Certified correlations of the spin-(1, 3/2, 1) Heisenberg chain of linked triangles

Each cell n ∈ ℤ has spins aₙ, bₙ and cₙ of lengths 1, 3/2 and 1 (ħ = 1), and

H = Σₙ [aₙ·bₙ + bₙ·cₙ + aₙ·cₙ + cₙ·aₙ₊₁].

Bound the mean of O = aₙ·cₙ, averaged over n, in every ground state, and then other correlations.

Bounds are rounded outwards (lower ones down, upper ones up). Widths come from the printed bounds.

The spectrum of O runs from −2 to 1. A matrix-product state of bond dimension χ = 48 has energy at most U = −4.6121 per cell. A ground state of H is a trial state for H + tΣₙO, so if that operator's energy is at least L(t), then t⟨O⟩ ≥ L(t) − U.

For t = 0.25, that operator is the sum of the translates of

K = a₂·b₂ + b₂·c₂ + 1.25 a₂·c₂ + 0.5 c₁·a₂ + 0.5 c₂·a₃.

The lowest sectors of K begin at −4.559 for total spin ½, −4.6651 for 3/2 and −4.259 for 5/2. So ⟨O⟩ ≥ (−4.666 + 4.6121)/0.25 ≥ −0.216.

For t = −0.5, take

K = a₂·b₂ + b₂·c₂ + 0.5 a₂·c₂ + 0.5 c₁·a₂ + 0.5 c₂·a₃.

The lowest sectors of K begin at −4.785 for total spin ½, −5.0551 for 3/2 and −3.911 for 5/2. So ⟨O⟩ ≤ (−5.056 + 4.6121)/(−0.5) ≤ 0.888.

Averaged over translations, any state's density matrix on the consecutive sites a₁, b₁, c₁, a₂, b₂, c₂, a₃ (written a₁…a₃) has equal marginals on its first and last four spins. Minimizing the energy over all such matrices, at round values of t picked with hindsight from the optimization below, gives:

t | L(t) | ⟨O⟩
−1 | −5.440 | ≤ 0.828
−0.5 | −5.009 | ≤ 0.794
−0.2 | −4.7815 | ≤ 0.847
0.1 | −4.6125 | ≥ −0.004
0.2 | −4.5855 | ≥ 0.133
0.5 | −4.668 | ≥ −0.112

With t optimized for each side, and shown rounded, the interval closes as follows. Each row rests on separate certificates, which are not printed. At infinite t, H drops out, which leaves a bound on O alone, such as an end of its spectrum. Widths are fractions of the operator's spectral range.

best cluster tried of each length, by L(0) | L(0) | best t (lower, upper) | ⟨O⟩ | width | time
a₁…a₂ | −5.00001 | 0.4849, −∞ | −0.603 to 1 | 53% | 0.09 s
c₁…a₃ | −4.711 | 0.291, −0.65 | −0.204 to 0.881 | 36% | 0.2 s
a₁…c₂ | −4.711 | 0.293, −0.65 | −0.201 to 0.881 | 36% | 0.3 s
a₁…a₃ | −4.658 | 0.204, −0.44 | 0.133 to 0.791 | 22% | 3 s

Without any U, a₁…a₃ allows −2 to 1; with U = −3.12499 (χ = 1), −1.687 to 1; with U = −4.41 (χ = 2), −0.507 to 0.981; with U = −4.542 (χ = 4), −0.144 to 0.898; with U = −4.601 (χ = 8), 0.081 to 0.814.

The same method bounds other means. The last two columns, from the density matrix that gives L(0) and from the trial state, are uncertified.

operator | spectral range | proved on a₁…a₃ | width | at L(0) | trial state
aₙ·bₙ | 4 | −2.109 to −1.661 | 11% | −1.906 | −1.873
aₙ·cₙ | 3 | 0.133 to 0.791 | 22% | 0.525 | 0.501
cₙ·aₙ₊₁ | 3 | −1.542 to −1.202 | 11% | −1.386 | −1.367
(aₙ·bₙ)² | 5.25 | 3.576 to 4.938 | 26% | 4.301 | 4.193
(cₙ·aₙ₊₁)² | 3 | 2.059 to 2.764 | 24% | 2.414 | 2.377
bₙ·aₙ₊₁ | 4 | 0.740 to 1.325 | 15% | 1.077 | 1.017
aₙ·aₙ₊₁ | 3 | −0.664 to 0.069 | 24% | −0.307 | −0.262
bₙ·bₙ₊₁ | 6 | −2.450 to −0.800 | 28% | −1.952 | −1.488
aₙ·bₙ₊₁ | 4 | −0.363 to 1.157 | 38% | 0.863 | 0.517

These averages over n have consequences. The spins aₙ and bₙ are entangled for at least some n, as −1.661 < −1.5, the limit for separable states. The term aₙ·cₙ has a positive mean energy, at least 0.133. The spins cₙ and aₙ₊₁ are entangled for at least some n, as −1.202 < −1. The signs of ⟨aₙ·aₙ₊₁⟩ and ⟨aₙ·bₙ₊₁⟩ stay open.